Where Temple's bound loses for ¹Σ⁺, ³Σ⁺ and ³Π in He₃⁴⁺ (line with spacings R and 3R/2, R = 1.25 bohr)

Two electrons move in the continuum around fixed nuclei: He(1), He(2) and He(3) lie on a line in that order, with spacings R and 3R/2, where R = 1.25. In atomic units Ĥ = h₁ + h₂ + 1/r₁₂, with h = −∇²/2 − 2/r_He(1) − 2/r_He(2) − 2/r_He(3). Energies omit the nuclear repulsion, 4/1.25 + 4/1.875 + 4/3.125 ≈ 6.613. The point group is C∞v, of whose rotations about the z axis only multiples of 45° are used to sort the states. In each of the sectors ¹Σ⁺ (totally symmetric), ³Σ⁺ and ³Π (transforming like x), the levels are E₀ ≤ E₁ ≤ …, with each multiplet counted once. How is a trial function's residual spread over kinetic energy, and what does weighting it gain?

Bounds are rounded outwards (lower ones and ρ down, upper ones up), and gaps and percentages come from the printed numbers. Gaps, w and w·m are rounded up, and shares of ‖r‖² down.

Certified lower bounds on the levels of h include −4.856 (1σ), −3.853 (2σ), −3.436 (3σ), −2.438 (1π) and −1.832 (2π). Their sums bound the levels of Ĥ, as the repulsion is positive. Bazley's projection, 1/r₁₂ ≥ (Q r₁₂ Q)⁻¹ with Q spanned by the pairs of 44 orbitals, restores part of it:

sector | some low configurations without repulsion | Bazley's E₀ ≥ | Bazley's E₁ ≥
¹Σ⁺ | (1σ)² −9.712, 1σ 2σ −8.709, 1σ 3σ −8.292 | −8.706 | −8.072
³Σ⁺ | 1σ 2σ −8.709, 1σ 3σ −8.292, 2σ 3σ −7.289 | −8.193 | −7.670
³Π | 1σ 1π −7.294, 1σ 2π −6.688, 2σ 1π −6.291 | −6.704 | −6.234

For a normalized ψ of K symmetrized correlated Gaussians, λ = ⟨Ĥ⟩ is an upper bound and r = (Ĥ − λ)ψ is the residual. If λ < ρ ≤ E₁, then (Ĥ − E₀)(Ĥ − ρ) ≥ 0, which gives Temple's E₀ ≥ λ − ‖r‖²/(ρ − λ). Even with half its kinetic energy, h is certified to stay above −7.4. So with T the electrons' kinetic energy and any s > 0, Ĥ + c ≥ (T + s)/2 for c = 14.8 + s/2. Dividing the product by Ĥ + c discounts the residual's short wavelengths, and gives the weighted bound E₀ ≥ λ − μ(ρ + c)/(ρ − λ) for a certified μ ≥ 2⟨r|(T + s)⁻¹|r⟩. Both norms are rounded up far enough to cover the rounding of λ.

Both norms come from m(t) = ⟨r|exp(−tT)|r⟩, in which kinetic energies above about 1/t are damped: ‖r‖² = m(0), and μ must be at least 2∫exp(−st)m(t)dt over t > 0. That integrand is convex, so trapezoids overestimate it, and any μ ≥ Σ w·m will do. The weight w is exp(−st) times the lengths of the intervals beside t, with 2/s for the unbounded one. Each sector's first table has m for several bases, and that sum for the largest, all rounded up. Its second compares some smaller bases' gaps with their error, estimated by the height δ of their λ above the best one.

¹Σ⁺ has ρ = −8.072, s = 2 and c = 15.8:

t | m, K = 16 | m, K = 64 | m, K = 256 | w | w·m
0 | 4.84 | 1.36 | 0.198 | 5.00×10⁻⁶ | 9.90×10⁻⁷
5×10⁻⁶ | not computed | not computed | 0.0264 | 2.00×10⁻⁵ | 5.28×10⁻⁷
2×10⁻⁵ | not computed | not computed | 0.00899 | 9.50×10⁻⁵ | 8.55×10⁻⁷
0.0001 | not computed | 0.302 | 0.00250 | 0.000480 | 1.20×10⁻⁶
0.0005 | 2.15 | 0.0905 | 0.000714 | 0.00190 | 1.36×10⁻⁶
0.002 | 1.01 | 0.0301 | 0.000231 | 0.00947 | 2.19×10⁻⁶
0.01 | 0.313 | 0.00765 | 5.65×10⁻⁵ | 0.0471 | 2.67×10⁻⁶
0.05 | 0.0614 | 0.00138 | 9.65×10⁻⁶ | 0.172 | 1.66×10⁻⁶
0.2 | 0.0102 | 0.000182 | 1.17×10⁻⁶ | 0.637 | 7.46×10⁻⁷
1 | 0.000625 | 1.08×10⁻⁵ | 6.68×10⁻⁸ | 0.244 | 1.63×10⁻⁸

The sum is at most 1.23×10⁻⁵. With μ = 1.23×10⁻⁵ and λ = −8.654625 the gap is 1.23×10⁻⁵·7.728/0.582625 ≤ 0.000164, against Temple's 0.198/0.582625 ≤ 0.340. So E₀ ∈ [−8.654789, −8.654625].

K | λ | δ | ‖r‖² | μ | Temple gap/δ | weighted gap/δ
2 | −8.270 | 0.385 | 10.4 | 0.663 | 136 | 67
4 | −8.492 | 0.163 | 8.56 | 0.251 | 125 | 28
8 | −8.586 | 0.0686 | 6.59 | 0.123 | 187 | 27
16 | −8.632 | 0.0226 | 4.84 | 0.0481 | 382 | 29

³Σ⁺ has ρ = −7.67, s = 2 and c = 15.8:

t | m, K = 16 | m, K = 64 | m, K = 256 | w | w·m
0 | 5.29 | 1.17 | 0.190 | 5.00×10⁻⁶ | 9.50×10⁻⁷
5×10⁻⁶ | not computed | not computed | 0.0187 | 2.00×10⁻⁵ | 3.74×10⁻⁷
2×10⁻⁵ | not computed | not computed | 0.00727 | 9.50×10⁻⁵ | 6.91×10⁻⁷
0.0001 | not computed | 0.212 | 0.00221 | 0.000480 | 1.07×10⁻⁶
0.0005 | 2.47 | 0.0659 | 0.000622 | 0.00190 | 1.19×10⁻⁶
0.002 | 1.15 | 0.0242 | 0.000211 | 0.00947 | 2.00×10⁻⁶
0.01 | 0.298 | 0.00660 | 5.63×10⁻⁵ | 0.0471 | 2.66×10⁻⁶
0.05 | 0.0590 | 0.00133 | 9.56×10⁻⁶ | 0.172 | 1.65×10⁻⁶
0.2 | 0.0111 | 0.000182 | 1.10×10⁻⁶ | 0.637 | 7.01×10⁻⁷
1 | 0.000896 | 1.14×10⁻⁵ | 5.16×10⁻⁸ | 0.244 | 1.26×10⁻⁸

The sum is at most 1.13×10⁻⁵. With μ = 1.13×10⁻⁵ and λ = −8.183001 the gap is 1.13×10⁻⁵·8.13/0.513001 ≤ 0.000180, against Temple's 0.190/0.513001 ≤ 0.371. So E₀ ∈ [−8.183181, −8.183001].

K | λ | δ | ‖r‖² | μ | Temple gap/δ | weighted gap/δ
4 | −7.960 | 0.223 | 9.66 | 0.326 | 149 | 41
8 | −8.090 | 0.0930 | 7.21 | 0.161 | 185 | 34
16 | −8.160 | 0.0230 | 5.29 | 0.0499 | 469 | 36

³Π has ρ = −6.234, s = 5 and c = 17.3 (its Gaussians also reach ³Φ, which Bazley's bound puts above −5.676):

t | m, K = 16 | m, K = 64 | m, K = 256 | w | w·m
0 | 2.28 | 0.664 | 0.115 | 2.00×10⁻⁵ | 2.30×10⁻⁶
2×10⁻⁵ | not computed | not computed | 0.00934 | 0.000100 | 9.34×10⁻⁷
0.0001 | not computed | 0.133 | 0.00320 | 0.000480 | 1.54×10⁻⁶
0.0005 | 0.851 | 0.0430 | 0.00119 | 0.00190 | 2.27×10⁻⁶
0.002 | 0.344 | 0.0164 | 0.000544 | 0.00941 | 5.12×10⁻⁶
0.01 | 0.125 | 0.00539 | 0.000220 | 0.0457 | 1.01×10⁻⁵
0.05 | 0.0384 | 0.00122 | 6.06×10⁻⁵ | 0.148 | 8.97×10⁻⁶
0.2 | 0.00729 | 0.000184 | 9.93×10⁻⁶ | 0.203 | 2.02×10⁻⁶

The sum is at most 3.33×10⁻⁵. With μ = 3.33×10⁻⁵ and λ = −6.691140 the gap is 3.33×10⁻⁵·11.066/0.457140 ≤ 0.000807, against Temple's 0.115/0.457140 ≤ 0.252. So E₀ ∈ [−6.691947, −6.691140].

K | λ | δ | ‖r‖² | μ | Temple gap/δ | weighted gap/δ
2 | −6.415 | 0.276 | 4.98 | 0.246 | 100 | 54
4 | −6.579 | 0.112 | 4.67 | 0.122 | 121 | 35
8 | −6.650 | 0.0411 | 2.98 | 0.0473 | 174 | 31
16 | −6.679 | 0.0121 | 2.28 | 0.0190 | 423 | 39

At most 2.72 m(t) of ‖r‖² can lie at kinetic energies T < 1/t, so the rest lies higher. That share is shown for the largest basis, using a lower bound on its ‖r‖². The table also gives the factors by which the error and the two norms fall as K grows, and the enclosure's width relative to the ionization energy (the ion's ground energy, from a separate trial function, less this level's upper bound: −4.851 + 8.654 = 3.803 for ¹Σ⁺, −4.851 + 8.183 = 3.332 for ³Σ⁺, −4.851 + 6.691 = 1.840 for ³Π).

sector | share of ‖r‖² | K | δ falls by | μ by | ‖r‖² by | width | seconds for the largest basis
¹Σ⁺ | 1 − 2.72·0.00899/0.196 ≥ 87% at T > 50000 | 4 → 16 | 7.2 | 5.2 | 1.8 | 0.0043% | 28
³Σ⁺ | 1 − 2.72·0.0187/0.189 ≥ 73% at T > 200000 | 4 → 16 | 9.7 | 6.5 | 1.8 | 0.0054% | 27
³Π | 1 − 2.72·0.00934/0.114 ≥ 77% at T > 50000 | 4 → 16 | 9.3 | 6.4 | 2.0 | 0.044% | 42